How low can the lattice energy of rigid-ion MgFBr be, over all crystal structures?

Ions are modelled as classical hard spheres with central point charges: Mg²⁺ of radius 0.7 Å, F⁻ of radius 1.35 Å and Br⁻ of radius 1.95 Å. Two ions that don't overlap have the energy Z_i Z_j/r, with r in Å, so the unit is e²/(4πε₀ Å), about 14.4 eV. The radii only define a model, which needn't reproduce a real compound. Bound E₀, the infimum of the Ewald energy per formula unit over all periodic arrangements with the composition MgFBr, at any density and with any cell.

Bounds are rounded outwards (lower ones down, upper ones up), and the separate crystals' energies up. Gaps come from the printed bounds, as does the final percentage saved, which is rounded up.

Onsager spreads each charge over its ion's surface. By Newton's theorem no pair energy changes, and the total with the self-energies Z²/(2R) is a nonnegative field energy. So E₀ ≥ −(4/0.7 + 1/1.35 + 1/1.95)/2 ≈ −(5.7143 + 0.7407 + 0.5128)/2 ≥ −3.49. Shells of like sign may overlap, since that only lowers their repulsion. So the cations' shells can grow by δ if the anions' shrink by δ. The best δ solves 4/(0.7 + δ)² = 1/(1.35 − δ)² + 1/(1.95 − δ)², and δ = 0.6 gives E₀ ≥ −(4/1.3 + 1/0.75 + 1/1.35)/2 ≈ −(3.0769 + 1.3333 + 0.7407)/2 ≥ −2.576.

The contact distances are Mg–Mg 1.4, Mg–F 2.05, Mg–Br 2.65, F–F 2.7, F–Br 3.3, Br–Br 3.9, and the radius ratios are 0.52 and 0.36. Each structure type (or its antitype) below has its free parameters tuned within a range and is shrunk until ions touch. Only the nearest shells are listed.
type | F around Mg | Br around Mg | touching, to 0.5% | volume (Å³) | E, at most
PbFCl (c/a = 2.07) | 4 at 2.27, 8 at 4.51 | 4 at 3.14, 1 at 3.82 | F–Br, Br–Br | 61.6 | −1.872
half-Heusler | 4 at 2.86, 12 at 5.47 | 4 at 2.86, 12 at 5.47 | F–Br | 71.9 | −1.763
The first is P4/nmm (origin choice 1) with a = 3.902 and c/a = 2.073, Mg at (0, 1/2, 0.143), F at (0, 0, 0), Br at (0, 1/2, 0.671). Separate crystals, (1/2) MgF₂ (rutile type, −2.337 each) + (1/2) MgBr₂ (rutile type, −1.725 each), give −2.031, which is lower.
The PbFCl type lies 0.704 above the better smearing bound. No shells overlap in it, so all of that is field energy.

More generally, replace each pair energy by a smooth h_ij(r) that is no larger beyond contact. If the matrix of Fourier transforms ĥ_ij(k) is positive semidefinite, the sum of h over all pairs and self-pairs is a sum of squares over k, so E₀ ≥ −[h_MgMg(0) + h_FF(0) + h_BrBr(0)]/2. A semidefinite program takes h_ij as a Gaussian-smoothed pair energy plus a polynomial in r² times a Gaussian, and interval arithmetic verifies it. Its dual is the relaxed optimum, a set of neighbour shells (uncertified, and counted only above 0.02 neighbours) that no crystal need have. Gaps are relative to the best lattice energy found.
method | F touching Mg | Br touching Mg | h_MgMg(0), h_FF(0), h_BrBr(0) | lower bound | gap | seconds (per Gaussian width)
ionic radii | – | – | 5.714, 0.741, 0.513 | −3.49 | 72% | –
shifted radii | – | – | 3.077, 1.333, 0.741 | −2.576 | 27% | –
degree 3 | 4.73 | 3.31 | 2.389, 1.389, 0.753 | −2.266 | 12% | 0.6
degree 7 | 3.82 | 2.78 | 2.2803, 1.3305, 0.7413 | −2.177 | 7.2% | 1.2
degree 15 | 3.75 | 2.7 | 2.286, 1.317, 0.733 | −2.168 | 6.7% | 1.7
degree 23 | 3.75 | 2.7 | 2.286, 1.316, 0.733 | −2.168 | 6.7% | 3.6
So −2.168 ≤ E₀ ≤ −2.031.

nearest shells | relaxed optimum | PbFCl type
Mg around Mg | 11 at 3.86, 3.81 at 4.85 | 4 at 3.60, 4 at 3.90
F around Mg | 3.75 at 2.05, 10.9 at 3.92 | 4 at 2.27, 8 at 4.51
Br around Mg | 2.7 at 2.65, 6.12 at 4.55 | 4 at 3.14, 1 at 3.82
F around F | 8.04 at 2.70, 10.2 at 4.14 | 4 at 2.76, 4 at 3.90
Br around F | 7.32 at 3.30, 3.12 at 4.78 | 4 at 3.30, 8 at 5.11
Br around Br | 8.88 at 5.41, 12.1 at 7.76 | 8 at 3.90–3.91, 4 at 5.52
Without the hard cores between like charges, the bound falls to −2.316, and the optimum has F–F pairs at 1.98 and F–Br pairs at 2.75.

So forming MgFBr from the separate crystals above can save at most 6.8% of their lattice energy.